Quantum Max Cut on a strip of 12 edge-sharing triangles

On 14 qubits, hᵢⱼ = (1 − SWAPᵢⱼ)/2 projects on a singlet. Bound the top eigenvalue λ of Σ hᵢⱼ over the 25 edges 1–2, 1–3, 2–3, 2–4, 3–4, 3–5, 4–5, 4–6, 5–6, 5–7, 6–7, 6–8, 7–8, 7–9, 8–9, 8–10, 9–10, 9–11, 10–11, 10–12, 11–12, 11–13, 12–13, 12–14, 13–14.

Bounds are rounded outwards (lower ones down, upper ones up). Percentages come from the printed bounds, and the share of λ that the matching achieves is rounded down.

Any state's score bounds λ from below. A maximum cut, {1,4,5,8,9,12,13} | {2,3,6,7,10,11,14}, misses 2–3, 4–5, 6–7, 8–9, 10–11, 12–13, and scores 19/2 as a product state. Singlets on the matching 1–2, 3–5, 4–6, 7–9, 8–10, 11–13, 12–14 leave 1/4 on the other edges, and score 7 + 18/4 = 11.5.

From above, a star of d edges has Σh ≤ (d+1)/2, so the positive parts of 2⟨h⟩ − 1 form a fractional matching. Its dual, yᵢ + yⱼ ≥ 1 with y = 1/2 on every vertex, gives λ ≤ (25 + 7)/2 = 16.

Squares of Hermitian operators are nonnegative, and expand by h² = h and {hᵢⱼ, hᵢₖ} = (hᵢⱼ + hᵢₖ − hⱼₖ)/2. Images are under (1 14)(2 13)(3 12)(4 11)(5 10)(6 9)(7 8).
  (7 − 4h₁,₂ − 2h₂,₃ − 5h₂,₄)² = 49 − 26h₁,₂ − 15h₂,₃ − 30h₂,₄ − 4h₁,₃ − 10h₁,₄ − 5h₃,₄, weight 11, 2 images
  (6 − 3h₁,₃ − 2h₃,₄ − 4h₃,₅)² = 36 − 18h₁,₃ − 13h₃,₄ − 22h₃,₅ − 3h₁,₄ − 6h₁,₅ − 4h₄,₅, weight 14, 2 images
  (7 − 4h₂,₄ − 3(h₃,₄ + h₄,₆) − 2h₄,₅)² = 49 − 24h₂,₄ − 19.5(h₃,₄ + h₄,₆) − 14h₄,₅ − 6(h₂,₃ + h₂,₆) − 4h₂,₅ − 3(h₃,₅ + h₅,₆) − 4.5h₃,₆, weight 24, 2 images
  (6 − 3(h₃,₅ + h₅,₆ + h₅,₇) − 2h₄,₅)² = 36 − 15(h₃,₅ + h₅,₆ + h₅,₇) − 11h₄,₅ − 3(h₃,₄ + h₄,₆ + h₄,₇) − 4.5(h₃,₆ + h₃,₇ + h₆,₇), weight 26, 2 images
  (9 − 4(h₄,₆ + h₅,₆ + h₆,₇) − 5h₆,₈)² = 81 − 30(h₄,₆ + h₅,₆ + h₆,₇) − 35h₆,₈ − 8(h₄,₅ + h₄,₇ + h₅,₇) − 10(h₄,₈ + h₅,₈ + h₇,₈), weight 12, 2 images
  (8 − 4(h₅,₇ + h₇,₉) − 3(h₆,₇ + h₇,₈))² = 64 − 28(h₅,₇ + h₇,₉) − 22.5(h₆,₇ + h₇,₈) − 6(h₅,₆ + h₅,₈ + h₆,₉ + h₈,₉) − 8h₅,₉ − 4.5h₆,₈, weight 15, 2 images
  (3 − 2(h₁,₂ + h₁,₃ + h₂,₃))² = 9 − 6(h₁,₂ + h₁,₃ + h₂,₃), weight 102, 2 images
  (3 − 2(h₃,₄ + h₃,₅ + h₄,₅))² = 9 − 6(h₃,₄ + h₃,₅ + h₄,₅), weight 22, 2 images
The weighted sum is ≥ 0, with constant 2×11×49 + 2×14×36 + 2×24×49 + 2×26×36 + 2×12×81 + 2×15×64 + 2×102×9 + 2×22×9 = 12406. Dropping non-edges, each coefficient of −h should reach 906:
  1–2, 13–14: 11×26 + 102×6 = 898, short by 8 each
  1–3, 12–14: 11×4 + 14×18 + 102×6 = 908
  2–3, 12–13: 11×15 + 24×6 + 102×6 = 921
  2–4, 11–13: 11×30 + 24×24 = 906
  3–4, 11–12: 11×5 + 14×13 + 24×19.5 + 26×3 + 22×6 = 915
  3–5, 10–12: 14×22 + 24×3 + 26×15 + 22×6 = 902, short by 4 each
  4–5, 10–11: 14×4 + 24×14 + 26×11 + 12×8 + 22×6 = 906
  4–6, 9–11: 24×19.5 + 26×3 + 12×30 = 906
  5–6, 9–10: 24×3 + 26×15 + 12×30 + 15×6 = 912
  5–7, 8–10: 26×15 + 12×8 + 15×28 = 906
  6–7, 8–9: 26×4.5 + 12×30 + 15×22.5 + 15×6 = 904.5, short by 1.5 each
  6–8, 7–9: 12×35 + 15×4.5 + 15×28 = 907.5
  7–8: 2×12×10 + 2×15×22.5 = 915
Since h ≤ 1, λ ≤ (12406 + 27)/906 < 13.7230.

Diagonalization certifies 12.8477 ≤ λ ≤ 12.8478. Measured from the lower end, the stars are 25% off and these squares 6.8%. At level k of a hierarchy, a semidefinite program finds the best sum of squares of degree-k polynomials in Paulis or swaps:
  Pauli level 1 (49 moments): λ ≤ 16.7967, 31% off
  swap level 1 (1582 moments, 2 s): λ ≤ 13.1080, 2.0% off
  Pauli level 2 (1582 moments, 3 s): λ ≤ 12.9119, 0.50% off

Uncertified ⟨h⟩ at swap level 1 (in brackets, the top eigenstate), for one edge of each symmetry class: 0.71 (0.77) on 1–2, 0.66 (0.65) on 1–3, 0.12 (0.07) on 2–3, 0.73 (0.71) on 2–4, 0.52 (0.63) on 3–4, 0.66 (0.59) on 3–5, 0.23 (0.14) on 4–5, 0.61 (0.56) on 4–6, 0.52 (0.66) on 5–6, 0.64 (0.60) on 5–7, 0.26 (0.12) on 6–7, 0.68 (0.63) on 6–8, 0.46 (0.63) on 7–8. The relaxation puts 12.033 on the 36 pairs within {1…9}, where a total spin ≥ 1/2 allows (9 − 1)(9 + 3)/8 = 12. That constraint with its symmetry images gives 13.1011, closing 3% of the gap.

By the printed squares alone, the matching achieves 11.5/13.7230 ≥ 83.8% of λ.